Building Bazley's bound for ¹Σ⁺, ³Σ⁺ and ³Π in HeH₃³⁺ (line with spacings R, 2R and R, R = 1.5 bohr)

Two electrons move in the continuum around fixed nuclei: H(1), He, H(2) and H(3) lie on a line in that order, with spacings R, 2R and R, where R = 1.5. In atomic units Ĥ = h₁ + h₂ + 1/r₁₂, with h = −∇²/2 − 1/r_H(1) − 2/r_He − 1/r_H(2) − 1/r_H(3). Energies omit the nuclear repulsion, 1/1.5 + 2/1.5 + 2/3 + 1/4.5 + 2/4.5 + 1/6 = 3.5. The point group is C∞v, of whose rotations about the z axis only multiples of 45° are used to sort the states. In each of the sectors ¹Σ⁺ (totally symmetric), ³Σ⁺ and ³Π (transforming like x), the levels are E₀ ≤ E₁ ≤ …, with each multiplet counted once. Which configurations carry the lower bound on E₀?

Bounds are rounded outwards (lower ones down, upper ones up). Gaps and percentages come from the printed numbers.

The states of h below −0.76 are counted by the eigenvalues above 1 of its Birman–Schwinger kernel. Expanding that in 1540 Sturmians, with a bound on the rest, shows that eigenvalue number 19 is at most 0.959, so there are only 18: 8×σ + 4×π + δ. Gaussian orbitals |i⟩ approximate those, and 3×π + 5×σ more, marked °, allow for correlation. Bounds on their residuals prove h ≥ Σ eᵢ|i⟩⟨i| − 0.76(1 − P), where P projects on all 29. These are the main ones used below, with their radius about the centre of charge, their mean inverse distance from each kind of centre (which shows where they sit) and their e:

orbital | √⟨r²⟩ | ⟨1/r_H(1)⟩ | ⟨1/r_He⟩ | ⟨1/r_H(2)⟩ | ⟨1/r_H(3)⟩ | e
1σ | 1.55 | 0.72 | 1.98 | 0.33 | 0.22 | −3.2365
2σ | 2.42 | 0.27 | 0.35 | 1.07 | 0.75 | −2.0395
3σ | 2.77 | 1.11 | 0.72 | 0.32 | 0.28 | −1.8123
4σ | 2.80 | 0.34 | 0.53 | 0.51 | 0.65 | −1.4621
1π | 2.4 | 0.47 | 0.62 | 0.32 | 0.22 | −1.4592
5σ | 3.2 | 0.32 | 0.40 | 0.53 | 0.45 | −1.1647
2π | 3.1 | 0.29 | 0.34 | 0.46 | 0.38 | −1.1346
7σ | 3.9 | 0.38 | 0.37 | 0.40 | 0.31 | −0.8900
3π | 4.0 | 0.34 | 0.34 | 0.29 | 0.27 | −0.8652
8σ | 4.8 | 0.35 | 0.38 | 0.23 | 0.22 | −0.8129
4π | 4.3 | 0.27 | 0.31 | 0.26 | 0.24 | −0.7977
11σ° | 3.3 | 0.52 | 0.60 | 0.63 | 0.46 | −0.2920
7π° | 3.3 | 0.46 | 0.78 | 0.35 | 0.25 | −0.2731
12σ° | 3.1 | 0.60 | 1.80 | 0.32 | 0.24 | −0.1451
13σ° | 2.4 | 0.74 | 0.82 | 0.84 | 0.40 | −0.0848

Without repulsion a configuration has its bare energy, the sum of its e. A state with an electron outside P is only known to lie above −3.2365 − 0.76 = −3.9965, a ceiling on every bound from these orbitals. Bazley's projection restores part of the repulsion: by Cauchy–Schwarz, 1/r₁₂ is at least the operator that is (Q r₁₂ Q)⁻¹ on a set Q of configurations and 0 elsewhere, so that replacement lowers every level. A bound is set either by an eigenvalue of the matrix inside Q or by something left outside. Q starts from the lowest configuration. Each later step adds the lowest one outside if that holds the bound down, and otherwise the one that gains most at that step. The first few give a certificate: with their bare energies D on a diagonal and a rounded matrix M ≥ Q r₁₂ Q, completing squares in D + M⁻¹ − x leaves as many negative ones as there are eigenvalues below x. That is done with the exact M⁻¹ and shown rounded, without terms under 0.0005, and rounding M and x can leave it a little below the table's row for the same configurations. The conclusions use each table's last row, and not these short certificates.

¹Σ⁺ has 13·14/2 (σ⊗σ) + 7·8/2 (π⊗π) + 1·2/2 (δ⊗δ) = 120 configurations. From above, 256 correlated Gaussians give −5.3773, which leaves 1.0957 to recover from bare (1σ)².

added to Q | its bare energy | bound set by | E₀ ≥ | recovered
(1σ)² | −3.2365 − 3.2365 = −6.4730 | Q's matrix | −5.5608 | 83.3%
1σ 4σ | −3.2365 − 1.4621 = −4.6986 | Q's matrix | −5.5461 | 84.6%
1σ 3σ | −3.2365 − 1.8123 = −5.0488 | Q's matrix | −5.5363 | 85.5%
1σ 12σ° | −3.2365 − 0.1451 = −3.3816 | Q's matrix | −5.5248 | 86.5%
1σ 8σ | −3.2365 − 0.8129 = −4.0494 | Q's matrix | −5.5116 | 87.7%
1σ 5σ | −3.2365 − 1.1647 = −4.4012 | Q's matrix | −5.5025 | 88.6%
1σ 13σ° | −3.2365 − 0.0848 = −3.3213 | Q's matrix | −5.4974 | 89.0%
all 120 |  | Q's matrix | −5.4438 | 93.9%

For the first three, with x = −5.538:

rows of M | rows of M⁻¹, to four decimals | diagonal of D + M⁻¹ − x
1.097  −0.276  −0.189 | 0.9547  0.0951  0.1112 | 0.0197
−0.276  3.201  −0.368 | 0.0951  0.3289  0.0718 | 1.1683
−0.189  −0.368  1.937 | 0.1112  0.0718  0.5407 | 1.0299

The quadratic form is about 1.168(v₂ + 0.081v₁ + 0.061v₃)² + 1.026(v₃ + 0.103v₁)² + 0.0011v₁². Outside Q nothing is below 1σ 2σ at −5.2760, so E₀ ≥ −5.538, against the table's −5.5363.

³Σ⁺ has 13·12/2 (σ⊗σ) + 7·6/2 (π⊗π) = 99 configurations. From above, 256 correlated Gaussians give −4.9711, which leaves 0.3049 to recover from bare 1σ 2σ.

added to Q | its bare energy | bound set by | E₀ ≥ | recovered
1σ 2σ | −3.2365 − 2.0395 = −5.2760 | 1σ 3σ | −5.0488 | 74.5%
1σ 3σ | −3.2365 − 1.8123 = −5.0488 | Q's matrix | −4.9866 | 94.9%
1σ 4σ | −3.2365 − 1.4621 = −4.6986 | Q's matrix | −4.9812 | 96.7%
2σ 3σ | −2.0395 − 1.8123 = −3.8518 | Q's matrix | −4.9779 | 97.8%
1σ 5σ | −3.2365 − 1.1647 = −4.4012 | Q's matrix | −4.9769 | 98.1%
2σ 7σ | −2.0395 − 0.8900 = −2.9295 | Q's matrix | −4.9765 | 98.2%
2σ 11σ° | −2.0395 − 0.2920 = −2.3315 | Q's matrix | −4.9762 | 98.3%
all 99 |  | Q's matrix | −4.9733 | 99.3%

For the first three, with x = −4.983:

rows of M | rows of M⁻¹, to four decimals | diagonal of D + M⁻¹ − x
3.44  −0.52  −0.65 | 0.3108  0.0646  0.0546 | 0.0178
−0.52  2.19  0.37 | 0.0646  0.4790  −0.0415 | 0.4132
−0.65  0.37  3.26 | 0.0546  −0.0415  0.3224 | 0.6068

The quadratic form is about 0.607(v₃ + 0.090v₁ − 0.068v₂)² + 0.410(v₂ + 0.166v₁)² + 0.0015v₁². Outside Q nothing is below 1σ 5σ at −4.4012, so E₀ ≥ −4.983, against the table's −4.9812.

³Π has 13·7 (σ⊗π) + 7·1 (π⊗δ) = 98 configurations. From above, 256 correlated Gaussians give −4.2207, which leaves 0.4750 to recover from bare 1σ 1π.

added to Q | its bare energy | bound set by | E₀ ≥ | recovered
1σ 1π | −3.2365 − 1.4592 = −4.6957 | 1σ 2π | −4.3711 | 68.3%
1σ 2π | −3.2365 − 1.1346 = −4.3711 | Q's matrix | −4.2520 | 93.4%
1σ 4π | −3.2365 − 0.7977 = −4.0342 | Q's matrix | −4.2488 | 94.1%
1σ 7π° | −3.2365 − 0.2731 = −3.5096 | Q's matrix | −4.2455 | 94.8%
1σ 3π | −3.2365 − 0.8652 = −4.1017 | Q's matrix | −4.2427 | 95.4%
4σ 1π | −1.4621 − 1.4592 = −2.9213 | Q's matrix | −4.2410 | 95.7%
1π 5σ | −1.4592 − 1.1647 = −2.6239 | Q's matrix | −4.2397 | 96.0%
all 98 |  | Q's matrix | −4.2273 | 98.6%

For the first three, with x = −4.251:

rows of M | rows of M⁻¹, to four decimals | diagonal of D + M⁻¹ − x
2.23  −0.39  −0.42 | 0.4675  0.0550  0.0504 | 0.0228
−0.39  3.62  −0.33 | 0.0550  0.2847  0.0275 | 0.1646
−0.42  −0.33  4.26 | 0.0504  0.0275  0.2418 | 0.4586

The quadratic form is about 0.459(v₃ + 0.110v₁ + 0.060v₂)² + 0.163(v₂ + 0.319v₁)² + 0.0007v₁². Outside Q nothing is below 1σ 3π at −4.1017, so E₀ ≥ −4.251, against the table's −4.2488.

Taking out of the full Q every configuration with an orbital of one symmetry lowers the bounds by:

orbitals | ¹Σ⁺ | ³Σ⁺ | ³Π
σ | 1.0292 (to bare (1σ)²) | 0.3027 (to bare 1σ 2σ) | 0.4684 (to bare 1σ 1π)
π | 0.0224 | 0.0006 | 0.4684 (to bare 1σ 1π)
δ | under 0.0001 | unused | 0.0016

The full bounds took 19 s. In the vector that attains each (uncertified), the slack comes from the projected repulsion and from replacing h by e. Those two parts reach from the unrounded bound up to that vector's own true energy, and so need not add up to the gap to the Gaussians' upper bound. That gap is also given relative to the ionization energy (the ion's ground energy, from a separate trial function, less this level's upper bound: −3.236 + 5.377 = 2.141 for ¹Σ⁺, −3.236 + 4.971 = 1.735 for ³Σ⁺, −3.236 + 4.220 = 0.984 for ³Π).

sector | leading weights | true − projected repulsion | ⟨h₁ + h₂⟩ − bare | gap
¹Σ⁺ | (1σ)² 0.954, 1σ 4σ 0.015, 1σ 3σ 0.014 | 1.0171 − 0.9419 = 0.0752 | 0.0055 | 0.0665 (3.1%)
³Σ⁺ | 1σ 2σ 0.956, 1σ 3σ 0.030, 1σ 4σ 0.011 | 0.2885 − 0.2871 = 0.0014 | 0.0011 | 0.0022 (0.13%)
³Π | 1σ 1π 0.847, 1σ 2π 0.118, 1σ 3π 0.018 | 0.4109 − 0.4045 = 0.0064 | 0.0024 | 0.0066 (0.67%)